Weighted cluster bounds for the t–J model on the simple cubic lattice at n = 2/3

Spin-½ electrons move on an infinite three-dimensional lattice, and the operators c are projected so that no site is doubly occupied. The bond vectors, in the lattice basis, are (1,0,0), (0,1,0), (0,0,1). Each site has six bonds.

  H = Σ_bonds [−t T_ij + J(S_i·S_j − (1/4) n_i n_j)],

with T_ij = Σ_σ (c†_iσ c_jσ + h.c.), n_i = n_i↑ + n_i↓ and S_i the spin at i. Here t = 1 and J = 0.3. There are n = 2/3 electrons per site, and e is the ground-state energy per site. How well do clusters of 2 to 10 sites bound e from below?

Bounds are rounded outwards (lower ones down, upper ones up), and a tiny safety margin can shift even round values. Unless stated otherwise, gaps and percentages come from the printed numbers.

Single bonds. First write H as a sum of two-site operators h.
  3 per cell: h = −T_12 + 0.3 S_1·S_2 − 0.075 n_1 n_2. With N = 0 to 2 electrons the lowest levels are 0, −1 and −0.3.
A bond holds N = 4/3 on average, and the cheapest mixture has N = 1 and 2, with weights 2/3 and 1/3, so e ≥ 3 × [2/3 × (−1) + 1/3 × (−0.3)] = −2.3000.

Upper bounds come from trial states. Uncorrelated sites, filled at random, have energy −0.1. A Fermi sea with one fixed spin direction on each site (a net spin of 0.33 per site) gives e ≤ −0.9044. Separate rods holding 2/3 of the bonds, in matrix-product states of bond dimension 120, give e ≤ −0.9136. A gap is the distance from a lower bound to −0.9136, relative to the energy −0.1 + 0.9136 = 0.8136 gained over the uncorrelated sites.

Anderson's clusters. Averaging a ground state over the lattice's symmetries keeps its energy and gives equivalent terms equal means. So if a cluster operator h has the same total coefficient, for each type of term, as one cell of H − μ Σ n_i, then e − (2/3)μ = ⟨h⟩, which is at least the lowest level λ of h over all sectors of particle number and Sᶻ. Each bound has its own best μ, and a cluster's means refer to a mixture of the lowest states of h with the right density. The table gives the lower bound on e when each total is shared equally, and when the shares are optimized. Sites are named by position, so 100 is the site at (1,0,0).
row | sites | shape | bonds | largest sector | equal weights | optimized | gap | seconds
(a) | 000 001 010 | path | 2 | 6 | −2.3583 | −2.3001 | 170% | <0.1
(b) | 000 001 010 011 | 4-ring | 4 | 12 | −1.7649 | −1.7649 | 105% | <0.1
(c) | 000 001 010 100 | star | 3 | 12 | −1.9827 | −1.9259 | 124% | <0.1
(d) | 000 001 010 011 100 | 4-ring, one dangling site | 5 | 30 | −1.8247 | −1.7458 | 102% | 0.1
(e) | 001 010 011 012 021 | star | 4 | 30 | −1.7699 | −1.7219 | 99% | <0.1
(f) | 000 001 010 011 100 101 | two 4-rings | 7 | 90 | −1.7516 | −1.6920 | 96% | 0.1
(g) | 001 010 011 012 021 111 | star | 5 | 90 | −1.6109 | −1.5657 | 80% | <0.1
(h) | 000 001 010 011 100 101 110 | three 4-rings | 9 | 210 | −1.6254 | −1.6046 | 85% | 0.2
(i) | 011 101 110 111 112 121 211 | star | 6 | 210 | −1.4821 | −1.4413 | 65% | 0.2
(j) | 000 001 010 011 100 101 110 111 | six 4-rings | 12 | 560 | −1.5235 | −1.5235 | 75% | 0.2
(k) | 011 012 101 110 111 112 121 211 | 4-ring, four dangling sites | 8 | 560 | −1.6558 | −1.4393 | 65% | 0.8
(l) | 000 001 002 010 011 100 101 110 111 | six 4-rings, one dangling site | 13 | 1680 | −1.5525 | −1.5042 | 73% | 2
(m) | 010 011 012 101 110 111 112 121 211 | two 4-rings, three dangling sites | 10 | 1680 | −1.6602 | −1.4372 | 64% | 4
(n) | 000 001 002 010 011 012 100 101 110 111 | seven 4-rings | 15 | 4200 | −1.5199 | −1.4732 | 69% | 4
(o) | 010 011 012 021 101 110 111 112 121 211 | three 4-rings, two dangling sites | 12 | 4200 | −1.6026 | −1.4333 | 64% | 6
With equal weights (d), (e), (h), (j), (k), (l), (m), (n) and (o) each lose to some smaller cluster. Optimized, (i) with 7 sites beats every equal-weight row. At equal size, optimized (e) beats (d), (g) beats (f), (i) beats (h), (k) beats (j), (m) beats (l) and (o) beats (n) despite having fewer bonds.

Number the sites as listed, from 1. Row (c) has bonds 12 13 14. Its optimized weights, at μ = 1.92, round to
  h = −3(T_12 + T_13 + T_14)/3 + 0.9(S_1·S_2 + S_1·S_3 + S_1·S_4)/3 − 0.225(n_1 n_2 + n_1 n_3 + n_1 n_4)/3 − 1.19 n_1 − 0.73(n_2 + n_3 + n_4)/3.
With 0, 1, 2, … electrons the lowest levels are about 0.00, −2.51, −3.205, −3.206, −2.52. The proved minimum gives e ≥ −3.2064 + 1.92 × 2/3 = −1.9264. A separate certificate, not shown, has less rounded coefficients, and its own minimum over all particle numbers gives −1.9259.

Row (f) has bonds 12 13 15 24 26 34 56. Its optimized weights, at μ = 1.67, round to
  h = −0.68 T_12 − 1.64(T_13 + T_15 + T_24 + T_26)/4 − 0.68(T_34 + T_56)/2 + 0.25 S_1·S_2 + 0.58(S_1·S_3 + S_1·S_5 + S_2·S_4 + S_2·S_6)/4 + 0.07(S_3·S_4 + S_5·S_6)/2 − 0.02 n_1 n_2 + 0.03(n_1 n_3 + n_1 n_5 + n_2 n_4 + n_2 n_6)/4 − 0.235(n_3 n_4 + n_5 n_6)/2 − 1.16(n_1 + n_2)/2 − 0.51(n_3 + n_4 + n_5 + n_6)/4.
The levels are about 0.00, −1.57, −2.45, −2.773, −2.806, −2.62, −2.27. The proved minimum gives e ≥ −2.8057 + 1.67 × 2/3 ≥ −1.6924. A separate certificate with less rounded coefficients gives −1.6920.

Row (g) has bonds 13 23 34 35 36. Its optimized weights, at μ = 1.26, round to
  h = −3(T_13 + T_23 + T_34 + T_35 + T_36)/5 + 0.9(S_1·S_3 + S_2·S_3 + S_3·S_4 + S_3·S_5 + S_3·S_6)/5 − 0.225(n_1 n_3 + n_2 n_3 + n_3 n_4 + n_3 n_5 + n_3 n_6)/5 − 0.41(n_1 + n_2 + n_4 + n_5 + n_6)/5 − 0.85 n_3.
The levels are about 0.00, −1.86, −2.400, −2.397, −2.406, −2.385, −1.80. The proved minimum gives e ≥ −2.4057 + 1.26 × 2/3 = −1.5657.

Row (m) has bonds 12 15 23 26 37 46 56 67 68 69. In its certificate, at μ = 1.15, h is the sum over rows of the coefficient times the average of the operators.
operators | equal share | mean at equal shares (uncertified) | optimized coefficient, rounded
T_ij, total −3:
  T_12, T_23 | 1/5 | 0.54 | −0.02
  T_15, T_37 | 1/5 | 0.76 | −0.02
  T_26 | 1/10 | 0.38 | −0.5
  T_46, T_68, T_69 | 3/10 | 0.46 | −1.47
  T_56, T_67 | 1/5 | 0.37 | −0.99
S_i·S_j, total 0.9:
  S_1·S_2, S_2·S_3 | 1/5 | −0.11 | 0.01
  S_1·S_5, S_3·S_7 | 1/5 | −0.09 | 0.01
  S_2·S_6 | 1/10 | −0.04 | 0.16
  S_4·S_6, S_6·S_8, S_6·S_9 | 3/10 | −0.08 | 0.43
  S_5·S_6, S_6·S_7 | 1/5 | −0.02 | 0.29
n_i n_j, total −0.225:
  n_1 n_2, n_2 n_3 | 1/5 | 0.27 | −0.02
  n_1 n_5, n_3 n_7 | 1/5 | 0.18 | −0.04
  n_2 n_6 | 1/10 | 0.31 | −0.02
  n_4 n_6, n_6 n_8, n_6 n_9 | 3/10 | 0.41 | −0.075
  n_5 n_6, n_6 n_7 | 1/5 | 0.29 | −0.07
n_i, total −1.15:
  n_1, n_3 | 2/9 | 0.54 | 0.03
  n_2 | 1/9 | 0.62 | −0.07
  n_4, n_8, n_9 | 1/3 | 0.85 | −0.21
  n_5, n_7 | 2/9 | 0.59 | −0.1
  n_6 | 1/9 | 0.55 | −0.8
The levels are about 0.00, −1.70, −2.184, −2.193, −2.202, −2.204, −2.204, −2.203, −2.201, −1.68. The proved minimum gives e ≥ −2.2043 + 1.15 × 2/3 ≥ −1.4377. A separate certificate with less rounded coefficients gives −1.4372. Equal weights let ⟨T_15⟩ exceed ⟨T_56⟩ by 0.39, and the optimum brings both to about 0.42.

Reweighting (m) gains 0.2230, or 30% of its gap at equal weights. By the unrounded bounds of separate runs, reweighting only T_ij gives 54% of that gain, only n_i gives 35%, only n_i n_j gives 18% and only S_i·S_j gives 11%. Reweighting all but T_ij gives 72%, all but n_i gives 85%, all but n_i n_j gives over 99% and all but S_i·S_j gives 85%.

The gap 0.5236 of (m) splits among the terms of H by the difference of their uncertified means:
term | coefficient per site | mean in the bound | in the best trial state | part of the gap
T_ij | −3 | 0.424 | 0.259 | 0.495
S_i·S_j | 0.9 | −0.080 | −0.045 | 0.032
n_i n_j | −0.225 | 0.408 | 0.422 | −0.003

Result: −1.4333 ≤ e ≤ −0.9136, a gap of 64%. The lower bound comes from row (o), by a separate certificate that is not shown. The best mean-field energy found, −0.9044, is too high by 0.0092 to 0.5289.